Power iteration with two-sided bounds for the Bose–Hubbard model on a ring of seven sites

The bonds ⟨ij⟩ are 1–2, 1–7, 2–3, 3–4, 4–5, 5–6, 6–7. N bosons have H = −Σ t(bᵢ†bⱼ + bⱼ†bᵢ) + Σ U nᵢ(nᵢ − 1)/2. Enclose the lowest eigenvalue E₀ for
  (a) N = 3; t = 2; U = 3
  (b) N = 3; t = 1; U = 1
  (c) N = 3; t = 2; U = 1

Bounds are rounded outwards (lower ones down, upper ones up). Percentages come from the rounded numbers as printed.

(a) Use the symmetric wavefunction ψ of the N positions, labelled by the sites' occupations. A hop from a site with n bosons then carries a factor n. No off-diagonal element is positive, so by Perron–Frobenius some ground state is nonnegative and has every symmetry. Up to the site permutations (1 2 3 4 5 6 7) and (1 2)(3 7)(4 6), the amplitudes (with their weights) are ψ₁ on 3000000 (7), ψ₂ on 2100000 (42), ψ₃ on 2010000 (42), ψ₄ on 2001000 (42), ψ₅ on 1110000 (42), ψ₆ on 1101000 (84), ψ₇ on 1100100 (42), ψ₈ on 1010100 (42). The weight w counts the configurations that share an amplitude, times N!/Π nᵢ!. H is symmetric for the squared norm Σ wψ², and ⟨H⟩ = Σ wψ(Hψ)/Σ wψ². On the amplitudes, H acts as
  (Hψ)₁ = 9ψ₁ − 12ψ₂
  (Hψ)₂ = −2ψ₁ − ψ₂ − 2ψ₃ − 4ψ₅
  (Hψ)₃ = −2ψ₂ + 3ψ₃ − 2ψ₄ − 4ψ₅ − 4ψ₆
  (Hψ)₄ = −2ψ₃ + ψ₄ − 4ψ₆ − 4ψ₇
  (Hψ)₅ = −4ψ₂ − 4ψ₃ − 4ψ₆
  (Hψ)₆ = −2ψ₃ − 2ψ₄ − 2ψ₅ − 2ψ₆ − 2ψ₇ − 2ψ₈
  (Hψ)₇ = −4ψ₄ − 4ψ₆ − 4ψ₈
  (Hψ)₈ = −4ψ₆ − 4ψ₇ − 4ψ₈

For any positive ψ, E₀ lies between the least and the greatest ratio Hψ/ψ (Collatz–Wielandt), taken entry by entry. A well-chosen constant minus H amplifies the ground state. Apply 4 − H repeatedly, removing common factors. Each row gives valid bounds, rounded outwards, with the first entry that sets each, and the best are kept:
ψ | Hψ | least ratio | greatest ratio
(1, 1, 1, 1, 1, 1, 1, 1) | (−3, −9, −9, −9, −12, −12, −12, −12) | −12.0000 (ψ₅) | −3.0000 (ψ₁)
(7, 13, 13, 13, 16, 16, 16, 16) | (−93, −117, −141, −141, −168, −180, −180, −192) | −13.2858 (ψ₁) | −9.0000 (ψ₂)
(121, 169, 193, 193, 232, 244, 244, 256) | (−939, −1725, −2049, −2145, −2424, −2724, −2772, −2976) | −11.6250 (ψ₈) | −7.7603 (ψ₁)
The last ψ has ⟨H⟩ = −186891915/16945621 ≤ −11.0289.

Hence −11.625 ≤ E₀ ≤ −11.0289, a gap of 5.4% of the trial energy's depth below the best unsymmetrized configuration (at 0). Numerically (uncertified) E₀ ≈ −11.0840, so the lower bound has 91% of the slack.

(b) Now
  (Hψ)₁ = 3ψ₁ − 6ψ₂
  (Hψ)₂ = −ψ₁ − ψ₂ − ψ₃ − 2ψ₅
  (Hψ)₃ = −ψ₂ + ψ₃ − ψ₄ − 2ψ₅ − 2ψ₆
  (Hψ)₄ = −ψ₃ − 2ψ₆ − 2ψ₇
  (Hψ)₅ = −2ψ₂ − 2ψ₃ − 2ψ₆
  (Hψ)₆ = −ψ₃ − ψ₄ − ψ₅ − ψ₆ − ψ₇ − ψ₈
  (Hψ)₇ = −2ψ₄ − 2ψ₆ − 2ψ₈
  (Hψ)₈ = −2ψ₆ − 2ψ₇ − 2ψ₈

Apply 1 − H repeatedly:
ψ | Hψ | least ratio | greatest ratio
(1, 1, 1, 1, 1, 1, 1, 1) | (−3, −5, −5, −5, −6, −6, −6, −6) | −6.0000 (ψ₅) | −3.0000 (ψ₁)
(4, 6, 6, 6, 7, 7, 7, 7) | (−24, −30, −34, −34, −38, −40, −40, −42) | −6.0000 (ψ₁) | −5.0000 (ψ₂)
(28, 36, 40, 40, 45, 47, 47, 49) | (−132, −194, −220, −228, −246, −268, −272, −286) | −5.8368 (ψ₈) | −4.7142 (ψ₁)
(160, 230, 260, 268, 291, 315, 319, 335) | (−900, −1232, −1450, −1528, −1610, −1788, −1836, −1938) | −5.7851 (ψ₈) | −5.3565 (ψ₂)
The last ψ has ⟨H⟩ = −164796576/29135722 ≤ −5.6561.

Hence −5.7851 ≤ E₀ ≤ −5.6561, a gap of 2.3% of the trial energy's depth below the best unsymmetrized configuration (at 0). Numerically E₀ ≈ −5.6631, so the lower bound has 95% of the slack.

(c) Now
  (Hψ)₁ = 3ψ₁ − 12ψ₂
  (Hψ)₂ = −2ψ₁ − 3ψ₂ − 2ψ₃ − 4ψ₅
  (Hψ)₃ = −2ψ₂ + ψ₃ − 2ψ₄ − 4ψ₅ − 4ψ₆
  (Hψ)₄ = −2ψ₃ − ψ₄ − 4ψ₆ − 4ψ₇
  (Hψ)₅ = −4ψ₂ − 4ψ₃ − 4ψ₆
  (Hψ)₆ = −2ψ₃ − 2ψ₄ − 2ψ₅ − 2ψ₆ − 2ψ₇ − 2ψ₈
  (Hψ)₇ = −4ψ₄ − 4ψ₆ − 4ψ₈
  (Hψ)₈ = −4ψ₆ − 4ψ₇ − 4ψ₈

Apply −H repeatedly:
ψ | Hψ | least ratio | greatest ratio
(1, 1, 1, 1, 1, 1, 1, 1) | (−9, −11, −11, −11, −12, −12, −12, −12) | −12.0000 (ψ₅) | −9.0000 (ψ₁)
(9, 11, 11, 11, 12, 12, 12, 12) | (−105, −121, −129, −129, −136, −140, −140, −144) | −12.0000 (ψ₈) | −11.0000 (ψ₂)
(105, 121, 129, 129, 136, 140, 140, 144) | (−1137, −1375, −1475, −1507, −1560, −1636, −1652, −1696) | −11.8000 (ψ₇) | −10.8285 (ψ₁)
The last ψ has ⟨H⟩ = (−835695 − 6987750 − 7991550 − 8164926 − 8910720 − 19239360 − 9713760 − 10257408)/(77175 + 614922 + 698922 + 698922 + 776832 + 1646400 + 823200 + 870912) ≤ −11.6155.

Hence −11.8 ≤ E₀ ≤ −11.6155, a gap of 1.6% of the trial energy's depth below the best unsymmetrized configuration (at 0). Numerically E₀ ≈ −11.6236, so the lower bound has 96% of the slack.